Where the heavier nuclei go in LiH₅⁷⁺ as a piece of the simple cubic lattice

Sites 1–6 are fixed at (0,0,1), (0,1,0), (0,1,1), (1,1,1), (2,0,1) and (2,1,1), in units of 1.1. Arrangement I has Li on 1; II has Li on 2; III has Li on 3; IV has Li on 4; V has Li on 5; VI has Li on 6. The other sites hold protons. An electron in ℝ³ has H = −½Δ − Σ Zᵢ/rᵢ in atomic units, Zᵢ being the 6 charges and rᵢ its distances to them. How do I, II, III, IV, V and VI rank by the ground energy E, and by E + U with the nuclear repulsion U?

Bounds are rounded outwards (lower ones down, upper ones up). Differences and the percentage come from the printed bounds.

First, each one's point group, its repulsion, and the upper bound from an atomic orbital exp(−Zᵢrᵢ) on the best site:
I (C₁): U = 7/1.1 + 8/√2.42 + 4/2.2 + 5/√6.05 + 1/√7.26 is in [15.72833, 15.72834]. Site 1 feels the potential 1/1.1 + 2/1.56 + 1/2.2 + 1/2.46 ≈ 3.05, and gives E ≤ −7.54.
II (C₁): U = 7/1.1 + 8/√2.42 + 2/2.2 + 5/√6.05 + 3/√7.26 is in [15.56151, 15.56152]. Site 2 feels the potential 1/1.1 + 2/1.56 + 1/2.46 + 1/2.69 ≈ 2.97, and gives E ≤ −7.46.
III (C₁): U = 11/1.1 + 4/√2.42 + 4/2.2 + 5/√6.05 + 1/√7.26 is in [16.79340, 16.79341]. Site 3 feels the potential 3/1.1 + 1/2.2 + 1/2.46 ≈ 3.59, and gives E ≤ −8.07.
IV (C₁): U = 9/1.1 + 10/√2.42 + 2/2.2 + 3/√6.05 + 1/√7.26 is in [17.10996, 17.10997]. Site 4 feels the potential 2/1.1 + 3/1.56 ≈ 3.74, and gives E ≤ −8.23.
V (C₁): U = 7/1.1 + 6/√2.42 + 4/2.2 + 5/√6.05 + 3/√7.26 is in [15.18495, 15.18496]. Site 5 feels the potential 1/1.1 + 1/1.56 + 1/2.2 + 1/2.46 + 1/2.69 ≈ 2.78, and gives E ≤ −7.27.
VI (C₁): U = 9/1.1 + 4/√2.42 + 4/2.2 + 7/√6.05 + 1/√7.26 is in [15.78833, 15.78834]. Site 6 feels the potential 2/1.1 + 1/2.2 + 2/2.46 ≈ 3.09, and gives E ≤ −7.57.

By Lieb's monotonicity theorem, E can't fall if none of the 15 distances shrinks. No matching of equal nuclei does that for any two of I, II, III, IV, V and VI.

Write E = −k²/2. Relative to −½Δ + k²/2, each k/rᵢ has the eigenvalue 1/n on the nth shell of Sturmians (hydrogen orbitals with exponent k) about its site. Raising these to 1/(N+1) past shell N can only strengthen the attraction, and dropping them only weaken it, so finite matrices enclose E (Birman–Schwinger). The table has these enclosures, and how many of the 15 pairs they order.
N | I | II | III | IV | V | VI | by E | by E+U | time
2 | [−11.0, −5.2] | [−11.0, −5.2] | [−11.0, −5.6] | [−11.0, −5.5] | [−11.0, −5.0] | [−11.0, −5.3] | 0 | 0 | 80 ms
4 | [−8.46, −6.58] | [−8.45, −6.49] | [−8.84, −7.18] | [−8.78, −7.42] | [−8.37, −6.15] | [−8.56, −6.50] | 0 | 0 | 0.2 s
6 | [−7.92, −7.22] | [−7.88, −7.08] | [−8.39, −7.74] | [−8.44, −8.01] | [−7.72, −6.82] | [−7.98, −7.17] | 5 | 5 | 0.7 s
8 | [−7.78, −7.44] | [−7.71, −7.33] | [−8.26, −7.96] | [−8.35, −8.14] | [−7.52, −7.09] | [−7.81, −7.42] | 8 | 8 | 4.0 s

N = 8 leaves open I/II, I/V, I/VI, II/V, II/VI, III/IV, V/VI in E, and I/II, I/V, I/VI, II/V, II/VI, III/IV, V/VI in E + U. The ground state is invariant under its point group, and the same shells give a floor ρ under the second invariant level. So an invariant Gaussian trial function with variance σ² has Temple's E ≥ ⟨H⟩ − σ²/(ρ − ⟨H⟩).
I: 678 functions (15 s) give E ≤ ⟨H⟩ ≤ −7.639753 and σ² ≤ 0.000443; with ρ = −5.29, E(I) ≥ −7.639753 − 0.000443/2.349753 ≥ −7.63995.
II: 678 functions (15 s) give E ≤ ⟨H⟩ ≤ −7.561720 and σ² ≤ 0.000423; with ρ = −5.3, E(II) ≥ −7.561720 − 0.000423/2.26172 ≥ −7.56191.
III: 678 functions (15 s) give E ≤ ⟨H⟩ ≤ −8.147411 and σ² ≤ 0.000516; with ρ = −5.14, E(III) ≥ −8.147411 − 0.000516/3.007411 ≥ −8.14759.
IV: 678 functions (15 s) give E ≤ ⟨H⟩ ≤ −8.268322 and σ² ≤ 0.000520; with ρ = −5.24, E(IV) ≥ −8.268322 − 0.000520/3.028322 ≥ −8.26850.
V: 678 functions (15 s) give E ≤ ⟨H⟩ ≤ −7.350008 and σ² ≤ 0.000463; with ρ = −5.25, E(V) ≥ −7.350008 − 0.000463/2.100008 ≥ −7.35023.
VI: 678 functions (15 s) give E ≤ ⟨H⟩ ≤ −7.653952 and σ² ≤ 0.000477; with ρ = −5.27, E(VI) ≥ −7.653952 − 0.000477/2.383952 ≥ −7.65416.

With the best bounds above, the differences in E are III − IV in [0.12073, 0.12109], VI − III in [0.49325, 0.49364], I − VI in [0.01400, 0.01441], II − I in [0.07784, 0.07823] and V − II in [0.21149, 0.21191]. So IV < III < VI < I < II < V. The widest enclosure is 0.024% of the least difference between IV and V, 0.918092. The differences in E + U are II − V in [0.16464, 0.16508], I − II in [0.08858, 0.08899], VI − I in [0.04558, 0.04601], III − VI in [0.51142, 0.51183] and IV − III in [0.19546, 0.19584]. So V < II < I < VI < III < IV.